Completing the square for a linear rotor in an axial field

(a) A linear rotor has H = L² + V with V = 4 cos²θ − cos⁴θ, in units of its rotational constant. E₀ is its lowest energy with L_z = 2. Bound E₀ from below by factorizing H, and from above by a trial state.
(b) As in (a), with V = 6 cos²θ − cos⁴θ.
(c) As in (a), with V = 16 cos²θ − cos⁴θ.

Bounds are rounded outwards (lower ones down, upper ones up). Gaps, and the percentages by which bounds miss, come from the rounded numbers as printed.

(a) Writing ψ = f(θ) sin²θ e^(2iϕ) turns H into −∇² + V on f, where ∇²f = f″ + 5f′ cot θ, with weight sin⁵θ, and V gains the constant 6. With c = cos θ ∈ [−1, 1] and the constant 6 included, V = −c⁴ + 4c² + 6.

For real W(θ), integrating ‖f′ + Wf‖² by parts gives H = A†A + U, with A = d/dθ + W and U = V + div W − W², where div W = W′ + 5W cot θ. As A†A ≥ 0, E₀ ≥ inf U, and a number lies under U if the difference can be written with no negative term.

With W = ac sin θ, U = (a² − 1)c⁴ + (−a² + 7a + 4)c² + 6 − a, and inf U is largest near a = −0.429. For W = −(3c/7) sin θ,
  div W = 3/7 − 3c² and W² = 9c²/49 − 9c⁴/49
  U = −40c⁴/49 + 40c²/49 + 45/7
  U − 45/7 = 40c²/49 − 40c⁴/49 = (40/49)c²(1 − c²) ≥ 0
so E₀ ≥ 45/7 > 6.42857.

With W = (bc³ + ac) sin θ, U = b²c⁸ + (2ab − b²)c⁶ + (a² − 2ab + 9b − 1)c⁴ + (−a² + 7a − 3b + 4)c² + 6 − a, and inf U is largest near a = −0.502 and b = 0.0850. For W = (c³/12 − c/2) sin θ,
  div W = 3c⁴/4 − 15c²/4 + 1/2 and W² = −c⁸/144 + 13c⁶/144 − c⁴/3 + c²/4
  U = c⁸/144 − 13c⁶/144 + c⁴/12 + 13/2
  U − 13/2 = c⁸/144 − 13c⁶/144 + c⁴/12 = c⁴(1 − c²)(1/12 − c²/144) ≥ 0
so E₀ ≥ 13/2 = 6.5.

Upper bound. The mean energy of any trial state is at least E₀. Take f = 1 − 11c²/50, so that f′ = (11c/25) sin θ. Averaging over the normalized measure, ⟨cⁿ⁺²⟩/⟨cⁿ⟩ = (n + 1)/(n + 7) and odd moments vanish, so ⟨c²⟩ = 1/7, ⟨c⁴⟩ = 1/21, ⟨c⁶⟩ = 5/231 and ⟨c⁸⟩ = 5/429. Then
  norm = ⟨121c⁴/2500 − 11c²/25 + 1⟩ = 121/52500 − 11/175 + 1 = 49321/52500
  kinetic = ⟨−121c⁴/625 + 121c²/625⟩ = −121/13125 + 121/4375 = 242/13125
  potential = ⟨−121c⁸/2500 + 396c⁶/625 − 3087c⁴/1250 + 34c²/25 + 6⟩ = −11/19500 + 12/875 − 147/1250 + 34/175 + 6 = 593759/97500
and E₀ ≤ (242/13125 + 593759/97500)/(49321/52500) < 6.50199.

So 6.50000 ≤ E₀ ≤ 6.50199, a gap of 0.031% of the height above the bottom of the well. Numerically (uncertified) E₀ ≈ 6.501869. On the same scale the lower bounds 6.42857 and 6.50000 miss it by 1.1% and 0.029%, and the upper by 0.0019%. In the numerical state, and for the last W, ⟨A†A⟩ makes up under 1% of E₀ − 13/2 and ⟨U − 13/2⟩ the rest.

(b) With c = cos θ ∈ [−1, 1] and the constant 6 included, V = −c⁴ + 6c² + 6.

With W = ac sin θ, U = (a² − 1)c⁴ + (−a² + 7a + 6)c² + 6 − a, and inf U is largest near a = −0.714. For W = −(5c/7) sin θ,
  div W = 5/7 − 5c² and W² = 25c²/49 − 25c⁴/49
  U = −24c⁴/49 + 24c²/49 + 47/7
  U − 47/7 = 24c²/49 − 24c⁴/49 = (24/49)c²(1 − c²) ≥ 0
so E₀ ≥ 47/7 > 6.71428.

Upper bound. Take f = 1 − c²/3, so that f′ = (2c/3) sin θ. Averaging over the normalized measure, ⟨cⁿ⁺²⟩/⟨cⁿ⟩ = (n + 1)/(n + 7) and odd moments vanish, so ⟨c²⟩ = 1/7, ⟨c⁴⟩ = 1/21, ⟨c⁶⟩ = 5/231 and ⟨c⁸⟩ = 5/429. Then
  norm = ⟨c⁴/9 − 2c²/3 + 1⟩ = 1/189 − 2/21 + 1 = 172/189
  kinetic = ⟨−4c⁴/9 + 4c²/9⟩ = −4/189 + 4/63 = 8/189
  potential = ⟨−c⁸/9 + 4c⁶/3 − 13c⁴/3 + 2c² + 6⟩ = −5/3861 + 20/693 − 13/63 + 2/7 + 6 = 165052/27027
and E₀ ≤ (8/189 + 165052/27027)/(172/189) = 41549/6149 < 6.75704.

So 6.71428 ≤ E₀ ≤ 6.75704, a gap of 0.63% of the height above the bottom of the well. Numerically (uncertified) E₀ ≈ 6.756755. On the same scale the lower bound misses it by 0.63%, and the upper by 0.0042%. In the numerical state, ⟨A†A⟩ makes up under 1% of E₀ − 47/7 and ⟨U − 47/7⟩ the rest.

(c) With c = cos θ ∈ [−1, 1] and the constant 6 included, V = −c⁴ + 16c² + 6.

With W = ac sin θ, U = (a² − 1)c⁴ + (−a² + 7a + 16)c² + 6 − a, and inf U is largest near a = −1.86. For W = −(15c/8) sin θ,
  div W = 15/8 − 105c²/8 and W² = 225c²/64 − 225c⁴/64
  U = 161c⁴/64 − 41c²/64 + 63/8
  U − 47/6 = 161c⁴/64 − 41c²/64 + 1/24 = (161/64)(c² − 41/322)² + 109/123648 ≥ 0
so E₀ ≥ 47/6 > 7.8333.

Upper bound. Take f = 1 − 3c²/4, so that f′ = (3c/2) sin θ. Averaging over the normalized measure, ⟨cⁿ⁺²⟩/⟨cⁿ⟩ = (n + 1)/(n + 7) and odd moments vanish, so ⟨c²⟩ = 1/7, ⟨c⁴⟩ = 1/21, ⟨c⁶⟩ = 5/231 and ⟨c⁸⟩ = 5/429. Then
  norm = ⟨9c⁴/16 − 3c²/2 + 1⟩ = 3/112 − 3/14 + 1 = 13/16
  kinetic = ⟨−9c⁴/4 + 9c²/4⟩ = −3/28 + 9/28 = 3/14
  potential = ⟨−9c⁸/16 + 21c⁶/2 − 173c⁴/8 + 7c² + 6⟩ = −15/2288 + 5/22 − 173/168 + 1 + 6 = 297463/48048
and E₀ ≤ (3/14 + 297463/48048)/(13/16) < 7.8834.

So 7.8333 ≤ E₀ ≤ 7.8834, a gap of 0.64% of the height above the bottom of the well. Numerically (uncertified) E₀ ≈ 7.87740. On the same scale the lower bound misses it by 0.56%, and the upper by 0.076%. In the numerical state, ⟨A†A⟩ makes up 1% of E₀ − 47/6 and ⟨U − 47/6⟩ the other 99%.